Two-sided bounds on the π ionization energies of phthalimide

Phthalimide, C₈H₅NO₂, has the SMILES O=C1NC(=O)c2ccccc12, whose order numbers its heavy atoms. It is held planar, with these (y, z) in Å and their images under y → −y: O1 (−2.31, −2.11), C2 (−1.17, −1.68), N3 (0, −2.45), C6 (0.70, −0.26), C7 (1.42, 0.92), C8 (0.70, 2.12). Hydrogens lie on the outer bisectors, with N–H = 1.01 Å and C–H = 1.09 Å. Ĥ is the Coulomb Hamiltonian of 8 of its 12 valence π electrons (68 electrons in all are frozen) in 8 orbitals: π₃² π₄² π₅² π₆² of Hartree–Fock (RHF) in 6-31G, and the lowest 4 of the 5 virtual π combinations closest to the STO-3G space. Its rounded integrals define a finite-basis problem, not the continuum one. Energies are in eV, with totals counted from E(RHF) = −509.859 Eh. The Fock levels are π₃ −14.49, π₄ −11.69 (48% on N3), π₅ −10.22 (25% each on C8 and C9), π₆ −10.20 (31% each on C10 and C7), π₇ 2.70 (15% each on C2 and C4), π₈ 4.69 (29% each on C10 and C7), π₉ 7.08 (22% each on C8 and C9) and π₁₀ 8.44 (25% each on C2 and C4). Percentages are uncertified weights of orbitals on atoms and, below, of vectors in excitations i → a of the RHF determinant (only the largest are listed).

ψ is the lowest of 900 ¹A₁ states (in C₂v). Bound the vertical ionization energies I₁ ≤ I₂ ≤ …, counted within each symmetry, to ²A₂ and ²B₁ states of C₈H₅NO₂⁺ in the same orbitals, with trial spaces of up to n + 1 holes and n particles (1h, 2h1p, …) and sharp floors under higher levels. Bounds are rounded outwards. Widths are taken from the printed bounds; other table entries, intermediate steps and diagnostics use unrounded values.

As exceptions, the intervals for I + ε and comparisons between bounds come from the printed numbers. In the tables, the Ritz value θ₁ is an upper bound, and so is rounded up.

A converged Temple bound fixes ψ's energy at −1.4353. Counted from there, Ritz values θ_j are upper bounds on I_j. Let W be the Gram matrix of their residuals, with W₁₁ = σ₁². Let β_m be level m + 1, rounded down after an untimed diagonalization and proved by a Cholesky factorization, so that I_(m+1) ≥ β_m. If θ_m < β_m, the eigenvalues of the m×m matrix θ_j δ_jk − W_jk/√((β_m − θ_j)(β_m − θ_k)) are lower bounds on I₁ to I_m (Lehmann; Temple for m = 1).

²A₂ has 1170 states, beginning with 92% π₆ hole, 58% π₄ π₅ → π₇, 29% π₅² → π₇ and 34% π₄ π₅ → π₇, and β₁ = 16.33, β₂ = 16.60 and β₃ = 17.45. The bare π₆ hole has θ = 10.203 + 1.435, and 31% of its variance is from 2h1p terms; its largest part is 11% π₃ π₆ → π₈. At 4h3p, θ₁ = 10.100, θ₂ = 16.370, W₁₁ = 0.8627, W₂₂ = 1.170 and |W₁₂| = 0.007806. Temple gives I₁ ≥ 10.100 − 0.8627/(16.33 − 10.100) ≈ 9.96. For m = 2 the diagonal is 10.100 − 0.8627/6.500 = 9.97 and 16.370 − 1.170/0.230 = 11.28, and the coupling 0.007806/√(6.500×0.230) = 0.00638, so I₁ ≥ 9.96 and I₂ ≥ 11.28.
space | size | ms | θ₁ | σ₁ | I₁ ≥ (m = 1) | I₁ ≥ (m = 2) | I₁ ≥ (m = 3) | I₂ without β₁
1h | 1 | 2 | 11.64 | 5.54 | 5.10 | – | – | –
2h1p | 33 | 5 | 11.01 | 4.60 | 7.02 | – | – | ≤ 17.70
3h2p | 203 | 9 | 10.15 | 1.53 | 9.76 | – | −58.50 | [−6.33, 16.91]
4h3p | 585 | 41 | 10.10 | 0.929 | 9.96 | 9.96 | 9.98 | [14.81, 16.37]
5h4p | 964 | 140 | 10.0810 | 0.185 | 10.0754 | 10.0756 | 10.0762 | [16.11, 16.35]
6h5p | 1136 | 220 | 10.0805 | 0.0718 | 10.0795 | 10.0796 | 10.0797 | [16.3340, 16.3370]
At 3h2p, m = 3 is 180 times looser than Temple.

²B₁ has 1182 states, beginning with 92% π₅ hole, 88% π₄ hole, 75% π₃ hole and 76% π₄ π₆ → π₇, and β₁ = 11.35, β₂ = 13.10 and β₃ = 16.43. The bare π₅ hole has θ = 10.224 + 1.435, and 30% of its variance is from 2h1p terms; its largest part is 11% π₅ π₆² → π₈². At 3h2p, Temple gives I₁ ≥ 10.184 − 1.535²/(11.35 − 10.184) ≈ 8.16.
space | size | ms | θ₁ | σ₁ | I₁ ≥ (m = 1) | I₁ ≥ (m = 2) | I₁ ≥ (m = 3) | I₂ without β₁ | I₃ without β₂
1h | 3 | 5 | 11.66 | 5.54 | – | – | −62.61 | [3.41, 13.13] | [5.32, 15.93]
2h1p | 35 | 5 | 11.06 | 4.64 | −62.31 | −28.68 | 3.67 | [6.23, 12.51] | [7.09, 14.21]
3h2p | 209 | 8 | 10.19 | 1.54 | 8.16 | 9.29 | 9.80 | [10.78, 11.46] | [11.98, 13.23]
4h3p | 591 | 40 | 10.14 | 0.928 | 9.42 | 9.84 | 10.00 | [11.14, 11.39] | [12.73, 13.14]
5h4p | 976 | 140 | 10.1200 | 0.186 | 10.0916 | 10.1082 | 10.1144 | [11.3461, 11.3550] | [13.089, 13.105]
6h5p | 1148 | 210 | 10.1195 | 0.0758 | 10.1147 | 10.1175 | 10.1185 | [11.3531, 11.3542] | [13.0995, 13.1041]
At 2h1p, m = 3 is 9.9 times as tight as Temple.

The best bounds, including those from β, compare with Koopmans' theorem (ε is the Fock level, as rounded) as follows, for the distinct tabulated levels enclosed to within 2 eV:
state | largest part | I | width/I | Koopmans' −ε | I + ε
1 ²A₂ | 92% π₆ hole | [10.0797, 10.0805] | 0.0079% | 10.20 | [−0.1203, −0.1195]
1 ²B₁ | 92% π₅ hole | [10.1185, 10.1195] | 0.0099% | 10.22 | [−0.1015, −0.1005]
2 ²B₁ | 88% π₄ hole | [11.3531, 11.3542] | 0.0097% | 11.69 | [−0.3369, −0.3358]
3 ²B₁ | 75% π₃ hole | [13.10, 13.1041] | 0.031% | 14.49 | [−1.3900, −1.3859]
2 ²A₂ | 58% π₄ π₅ → π₇ | [16.3340, 16.3370] | 0.018% | – | –